A strict-correlation bound on the ground state of three electrons hopping on 5 sites of a diamond lattice

A finite lattice model has three spin-polarized electrons, at most one per site. With coordinates in units of 1/√3, the sites are A (2,2,0), B (1,1,1), C (3,3,1), D (2,0,2), E (0,2,2). The screened pair energy 120 exp(−r/5)/r is rounded to w = 98, 53, 43 at squared distances r² = 1, 8/3, 11/3. A uniform field, adding 10 per unit of the first coordinate, gives the rounded site energies v = A 20, B 10, C 30, D 20, E 0. With n_i counting the particles on site i, the Hamiltonian is Ĥ = T + Σ v_i n_i + W, where W is the total repulsion and T hops with amplitude −t = −30 along the bonds AB, AC, BD, BE. E₀ is its lowest eigenvalue.

Bounds are rounded outwards (lower ones down, upper ones up). Gaps come from the printed numbers.

The pair energies are
   B  C  D  E
A 98 98 53 53
B    53 98 98
C       43 43
D          53

Upper bounds. Without hopping, the best configuration (list of occupied sites) is CDE, with repulsion 43 + 43 + 53 = 139 and site energy 50, so E₀ ≤ 189. A trial vector from diagonalizing 10 states gives E₀ ≤ 139.65, with ⟨n⟩ = A 0.39, B 0.22, C 0.60, D 0.87, E 0.92. Gaps are relative to the 49.35 that hopping gains.

Lower bounds. For any potential u, Ĥ = (T + Σ (v_i + u_i) n_i) + (W − Σ u_i n_i). The first part describes free fermions, and is at least the sum of its lowest filled levels, which are rounded down here. The second is classical, and is at least its minimum over the 10 configurations.
1. Take u = 0. The filled levels sum to −42.99 − 3.57 + 11.19 = −35.37. The classical minimum is 139, at CDE. So E₀ ≥ 103.63 (gap 73%).
2. Take u = −v, which leaves bare hopping. The filled levels sum to −55.44 − 22.97 + 0.00 = −78.41. The classical minimum is 139 + 50 = 189, at CDE. So E₀ ≥ 110.59 (gap 59%).
3. Take the mean field of the trial occupations, Σ_{j≠i} w_ij ⟨n_j⟩, rounded and shifted: u = (61, 131, 13, 3, 0). The filled levels sum to −8.33 + 16.88 + 26.01 = 34.56. The classical minimum is 249 − 205 = 44, at ABC. So E₀ ≥ 78.56 (gap 124%).
4. Maximize over u, which is Kohn–Sham theory with the strictly correlated functional, and round: u = (20, 66, 0, 11, 11). The filled levels sum to −12.33 + 6.64 + 23.97 = 18.28. The classical minimum is 159 − 42 = 117, at ADE (tied with BCD, BCE and CDE). So E₀ ≥ 135.28 (gap 8.9%).

Before u is rounded, mixtures of the free ground states and of the classical minima share one density, A 0.45, B 0.27, C 0.55, D 0.82, E 0.91 (uncertified). The determinant of the filled levels is itself a trial state, with energy at most 141.3. The gap of 4.37 has two sources: the trial vector lies 1.19 above step 4's sum of levels and 3.18 above its classical minimum. Eight of the vector's likeliest configurations are
configuration | repulsion W | Σu | W − Σu above its minimum | probability
CDE | 43 + 43 + 53 = 139 | 22 | 0 | 0.447
ADE | 53 + 53 + 53 = 159 | 42 | 0 | 0.326
BCE | 53 + 98 + 43 = 194 | 77 | 0 | 0.090
BCD | 53 + 98 + 43 = 194 | 77 | 0 | 0.053
ABE | 98 + 53 + 98 = 249 | 97 | 35 | 0.035
ABD | 98 + 53 + 98 = 249 | 97 | 35 | 0.023
BDE | 98 + 98 + 53 = 249 | 88 | 44 | 0.015
ACE | 98 + 53 + 43 = 194 | 31 | 46 | 0.0078

Changing the hopping, with u optimized anew and each gap relative to that hopping's gain:
t | E₀ ≥, with u = 0 | E₀ ≥, best u | E₀ ≤ | gap
2 | 167.9 | 188.46084 | 188.46540 | 0.85%
5 | 163.6 | 185.904 | 186.018 | 3.8%
20 | 128.9 | 158.49 | 161.20 | 9.7%
30 | 103.6 | 135.28 | 139.65 | 8.9%
50 | 52.0 | 85.80 | 92.18 | 6.6%
200 | −339.0 | −302.50 | −292.97 | 2.0%